Lowest level of a quantum-well structure with 250 meV barriers

In this cross-section the outer rectangles reach to infinity. The inner columns are 6, 3 and 4 nm wide, and the inner rows, from the top, 5, 3 and 6 nm high.

  1    2   [3]   4    5
  6   [7]  [8]  [9]  10
 11   12   13  [14]  15
 16   17  [18] [19]  20
 21   22  [23]  24   25

Brackets mark the well material, with V = 0 and effective mass m = 0.045. Elsewhere V = 250 meV and m = 0.08. Bound the lowest level E of −∇·c∇ + V in the plane, where c = (38.1/m) meV·nm², and its binding energy below the continuum of the quantum wells. Then bound the probabilities of some well-occupied rectangles.

Bounds, including those on the binding energy and probabilities, are rounded outwards (lower ones down, upper ones up). Gaps, binding energies and the probabilities' ranges come from the printed bounds.

In meV and nm, c = 846.7 in the well and 476.3 outside. Motion along any one column or row costs at least that line's one-dimensional lowest level ε.

line | well widths | ε ≥
column 1, 6, 11, 16, 21 | no well | 250
column 2, 7, 12, 17, 22 | 5 nm | 86.6
column 3, 8, 13, 18, 23 | unbounded and unbounded | 0
column 4, 9, 14, 19, 24 | 14 nm | 23.4
column 5, 10, 15, 20, 25 | no well | 250
row 1, 2, 3, 4, 5 | 3 nm | 136
row 6, 7, 8, 9, 10 | 13 nm | 26.1
row 11, 12, 13, 14, 15 | 4 nm | 107.4
row 16, 17, 18, 19, 20 | 7 nm | 59.6
row 21, 22, 23, 24, 25 | 3 nm | 136

The outermost lines put the continuum's edge between 136.090 and 136.091. With ε as the potential along the other axis, and the smaller c throughout, the adiabatic bound is E ≥ 48.7 by columns and 69.6 by rows. Hard walls around a 13×5 nm rectangle give E ≤ 846.7×194π²/4225 ≤ 383.8, too high to show binding.

Hersch's method gives each shared border its own number p, and adds p∫ψ² over that border to the energy on one side and −p∫ψ² on the other, which changes nothing in total. Each rectangle then separates into intervals with these Robin coefficients at their ends (c∂ψ/∂n + pψ = 0), and E is at least the lowest rectangle's level. The table gives each interval's two coefficients and its ground state, with rounded constants and coordinates measured within the rectangle, and adds up the exact levels, each rounded down.

rectangle | x ends: ground state | y ends: ground state | level ≥
1 | (open, −150): exp(0.315x) | (−235, open): exp(−0.493y) | 250 − 47.3 − 116.0 = 86.7
2 | (150, −185): cosh(0.389x + 1.1) | (−210, open): exp(−0.441y) | 250 − 72.2 − 92.6 = 85.2
3 | (185, 190): cos(0.364x − 0.54) | (−155, open): exp(−0.183y) | 112.3 − 28.4 = 83.9
4 | (−190, 185): cosh(0.399(4−x) + 2.1) | (−205, open): exp(−0.430y) | 250 − 76.0 − 88.3 = 85.7
5 | (−185, open): exp(−0.388x) | (−210, open): exp(−0.441y) | 250 − 71.9 − 92.6 = 85.5
6 | (open, −325): exp(0.682x) | (190, 235): cos(0.357y − 0.84) | 250 − 221.8 + 60.7 = 88.9
7 | (325, −75): sin(0.0974x + 0.25) | (260, 210): cos(0.299y − 0.80) | 8.0 + 75.4 = 83.4
8 | (75, 10): cos(0.177x − 0.46) | (180, 155): cos(0.260y − 0.69) | 26.5 + 57.1 = 83.6
9 | (−10, 300): sin(0.234(4−x) + 0.58) | (35, 205): cos(0.210y − 0.19) | 46.4 + 37.3 = 83.7
10 | (−300, open): exp(−0.630x) | (0, 210): cos(0.221y) | 250 − 189.0 + 23.2 = 84.2
11 | (open, −210): exp(0.441x) | (250, −190): sinh(0.387y + 0.95) | 250 − 92.6 − 71.5 = 85.9
12 | (210, −60): sinh(0.0434x + 0.099) | (−10, −260): cosh(0.583y − 0.036) | 250 − 0.9 − 161.8 = 87.3
13 | (60, −140): cosh(0.332x + 0.40) | (−95, −180): cosh(0.488y − 0.43) | 250 − 52.7 − 113.6 = 83.7
14 | (140, 285): cos(0.321x − 0.48) | (30, −35): cosh(0.0588y + 0.70) | 87.3 − 3.0 = 84.3
15 | (−285, open): exp(−0.598x) | (25, 0): cos(0.129(3−y)) | 250 − 170.6 + 7.9 = 87.3
16 | (open, −125): exp(0.262x) | (15, −250): cosh(0.527y + 0.060) | 250 − 32.9 − 132.1 = 85.0
17 | (125, −290): cosh(0.609x + 0.46) | (75, 10): cos(0.155y − 0.79) | 250 − 176.8 + 11.4 = 84.6
18 | (290, −55): cos(0.234x − 0.97) | (180, 95): cos(0.212y − 0.79) | 46.2 + 38.1 = 84.3
19 | (55, 290): cos(0.279x − 0.23) | (240, −30): sin(0.143y + 0.47) | 65.9 + 17.4 = 83.3
20 | (−290, open): exp(−0.609x) | (215, −25): sin(0.152y + 0.33) | 250 − 176.6 + 11.0 = 84.4
21 | (open, −280): exp(0.588x) | (open, −15): exp(0.0315y) | 250 − 164.7 − 0.5 = 84.8
22 | (280, −270): sinh(0.567x + 2.0) | (open, −75): exp(0.157y) | 250 − 153.1 − 11.9 = 85.0
23 | (270, 150): cos(0.379x − 0.70) | (open, −180): exp(0.213y) | 121.5 − 38.3 = 83.2
24 | (−150, 180): sinh(0.310(4−x) + 1.2) | (open, −240): exp(0.504y) | 250 − 45.7 − 121.0 = 83.3
25 | (−180, open): exp(−0.378x) | (open, −215): exp(0.451y) | 250 − 68.1 − 97.1 = 84.8

Hence E ≥ 83.2, set by rectangle 23. Subdividing tightens this. Each row below uses the optimal p on its grid for the lower bound, and Rayleigh–Ritz with piecewise biquadratic functions for the upper one. Those end in exponential tails.

parts per inner side | per open side | numbers p | lower | upper | gap/binding | time
1 | 1 | 40 | 84.00 | 88.89 | 9.8% | 9 ms
2 | 2 | 180 | 85.51 | 86.36 | 1.7% | 30 ms
4 | 4 | 760 | 85.94 | 86.16 | 0.44% | 90 ms
8 | 8 | 3120 | 86.082 | 86.138 | 0.11% | 0.4 s
16 | 17 | 13284 | 86.120 | 86.135 | 0.030% | 2.2 s

It binds by 49.955 to 49.971 meV (the table divides by the first), where the adiabatic bound allows 66.5 and the certificate 52.9.

Add a potential ±v where the ground state has probability P. As a trial state it gives E(±v) ≤ E ± vP, so with E ≤ 86.135, Hersch's lower bounds on E(+v) and E(−v) confine P.

place | v | E(+v) ≥ | E(−v) ≥ | proved range of P | best trial state
9 | 5 | 86.906 | 85.220 | 15.4% to 18.3% | 16.9%
8 | 5 | 86.890 | 85.239 | 15.1% to 18.0% | 16.5%
7 | 5 | 86.730 | 85.372 | 11.9% to 15.3% | 13.6%
19 | 5 | 86.666 | 85.436 | 10.6% to 14.0% | 12.3%
the barrier | 5 | 86.911 | 85.240 | 15.5% to 17.9% | 16.7%